Is Seidl's plan optimal for four electrons with a softened Coulomb repulsion?

On a continuous line, the unit cells from x = 0 to 10 have constant densities ρ = A 0.95, B 0.85, C 0.65, D 0.45, E 0.35, F 0.25, G 0.2, H 0.15, J 0.1, K 0.05. Pairs at distance d repel with w = 1/√(d² + 20.25). V is the least mean repulsion of any plan, a joint distribution of the 4 positions with density ρ.

Bounds on V are rounded outwards (lower ones down, upper ones up), and percentages come from the printed numbers. Numbers after “at least” are rounded down, and those after “within” up, as is the constant κ.

With ∫xρ = 11.65 and ∫x²ρ ≈ 55.333, the mean d² of a pair is at most (2/3)(55.333 − 135.723/4) ≈ 14.27, which would need a fixed centre of mass. As w is falling and convex in d², V ≥ 1.021.

The running totals of ρ are 0.95, 1.8, 2.45, 2.9, 3.25, 3.5, 3.7, 3.85, 3.95, 4. Seidl's plan puts particles where they reach t, t + 1, t + 2 and t + 3, for t uniform in (0, 1), moving linearly through
t | positions | repulsion, at the unrounded positions
0 | 0, 1.06, 2.31, 4.29 | 1.173
0.25 | 0.26, 1.35, 2.69, 5 | 1.148
0.45 | 0.47, 1.59, 3, 5.8 | 1.116
0.5 | 0.53, 1.65, 3.11, 6 | 1.108
0.7 | 0.74, 1.88, 3.56, 7 | 1.065
0.8 | 0.84, 2, 3.78, 7.67 | 1.037
0.85 | 0.89, 2.08, 3.89, 8 | 1.023
0.9 | 0.95, 2.15, 4, 8.5 | 1.004
0.95 | 1, 2.23, 4.14, 9 | 0.984
1 | 1.06, 2.31, 4.29, 10 | 0.948
Integrating over t gives V ≤ 1.094486. The plan would be optimal if w were convex in d, but w is concave below d ≈ 3.18. The tangent at d = 5.73 stays under w down to 0, and using it on that stretch makes w convex and gives V ≥ 1.055326. The two differ because neighbours come within 1.06.

A plan on cell centres becomes a continuous one, with the same distances, when all particles slide together across their cells. This one gives V ≤ 1.0936:
probability | cells | d | repulsion, rounded
0.05 | ABCF | 1, 2, 5, 1, 4, 3 | 0.21693 + 0.20307 + 0.14866 + 0.21693 + 0.16609 + 0.18490 = 1.13658
0.2 | ABCG | 1, 2, 6, 1, 5, 4 | 0.21693 + 0.20307 + 0.13333 + 0.21693 + 0.14866 + 0.16609 = 1.08501
0.15 | ABDE | 1, 3, 4, 2, 3, 1 | 0.21693 + 0.18490 + 0.16609 + 0.20307 + 0.18490 + 0.21693 = 1.17282
0.2 | ABDF | 1, 3, 5, 2, 4, 2 | 0.21693 + 0.18490 + 0.14866 + 0.20307 + 0.16609 + 0.20307 = 1.12272
0.05 | ABDH | 1, 3, 7, 2, 6, 4 | 0.21693 + 0.18490 + 0.12017 + 0.20307 + 0.13333 + 0.16609 = 1.02449
0.1 | ABEE | 1, 4, 4, 3, 3, 0 | 0.21693 + 0.16609 + 0.16609 + 0.18490 + 0.18490 + 0.22222 = 1.14113
0.1 | ACCH | 2, 2, 7, 0, 5, 5 | 0.20307 + 0.20307 + 0.12017 + 0.22222 + 0.14866 + 0.14866 = 1.04585
0.1 | ACCJ | 2, 2, 8, 0, 6, 6 | 0.20307 + 0.20307 + 0.10895 + 0.22222 + 0.13333 + 0.13333 = 1.00397
0.05 | BBDK | 0, 2, 8, 2, 8, 6 | 0.22222 + 0.20307 + 0.10895 + 0.20307 + 0.10895 + 0.13333 = 0.97959

For a lower bound, take any plan and round each coordinate up or down at random, independently and without bias, to a mesh of spacing h. That adds a variance of h²/6 on average, so if w″ ≤ κ the repulsion rises by at most κh²/6 for each pair, or κh² in all. Here w″ peaks at d² = 30.375, and κ = 0.00223 suffices. Whatever the plan, each cell's weight goes equally to its ends, giving node occupations m. So for any potential u on the nodes, the rounded plan costs at least the mesh bound, Σmu + min(repulsion − Σu), minimized over all their configurations. For h = 1, with an optimal u rounded:
x = 0, 1, 2, 3, 4, 5, 6, 7, 8, 9, 10: m = 0.475, 0.9, 0.75, 0.55, 0.4, 0.3, 0.225, 0.175, 0.125, 0.075, 0.025; u = 0.2239, 0.2662, 0.2871, 0.2825, 0.2607, 0.2184, 0.1661, 0.1167, 0.0727, 0.034, 0
Rounded down, Σmu is 0.95586 and the minimum is 0.12951, with particles at 1, 1, 3 and 7.

Finer meshes, with upper bounds from sliding plans across cells of side h (the best of which stands for V in gap/V), give
h | nodes | mesh bound | κh², rounded up | V ≥ | V ≤ | gap/V | time
1 | 11 | 1.0853 | 0.0023 | 1.0830 | 1.0936 | 0.97% | 0.02 s
1/2 | 21 | 1.08860 | 0.00056 | 1.08804 | 1.09062 | 0.24% | 0.03 s
1/4 | 41 | 1.08941 | 0.00014 | 1.08927 | 1.08992 | 0.060% | 0.2 s
1/8 | 81 | 1.089613 | 0.000035 | 1.089578 | 1.089739 | 0.015% | 1 s
1/16 | 161 | 1.089668 | 0.000009 | 1.089659 | 1.089700 | 0.0038% | 18 s

In the finest mesh plan, particles can coincide, and the centre of mass has variance 0.17, against 0.45 in Seidl's. A particle's mean distance to its nearest neighbour, by its cell, is (uncertified)
cell | A | B | C | D | E | F | G | H | J | K
Seidl's plan | 1.12 | 1.12 | 1.29 | 1.64 | 2.08 | 2.61 | 3.17 | 3.78 | 4.49 | 5.29
mesh plan | 1.12 | 0.71 | 0.56 | 1.44 | 0.57 | 2.54 | 3.95 | 4.55 | 5.24 | 6.00

The best of these bounds are 1.089659 ≤ V ≤ 1.089700, so Seidl's plan is too high by at least 0.43%. Changing the range in w = 1/√(d² + s), and taking the better of the mesh h = 1/8 and the bounds from Seidl's plan:
s | V ≥ | V ≤ | Seidl's plan | which is
2.25 | 2.0196 | 2.0210 | 2.0210 | within 0.070%, but not proved optimal
6.25 | 1.59157 | 1.59216 | 1.59456 | too high by at least 0.15%
49 | 0.77066 | 0.77073 | 0.77391 | too high by at least 0.41%
182.25 | 0.42916 | 0.42918 | 0.43011 | too high by at least 0.21%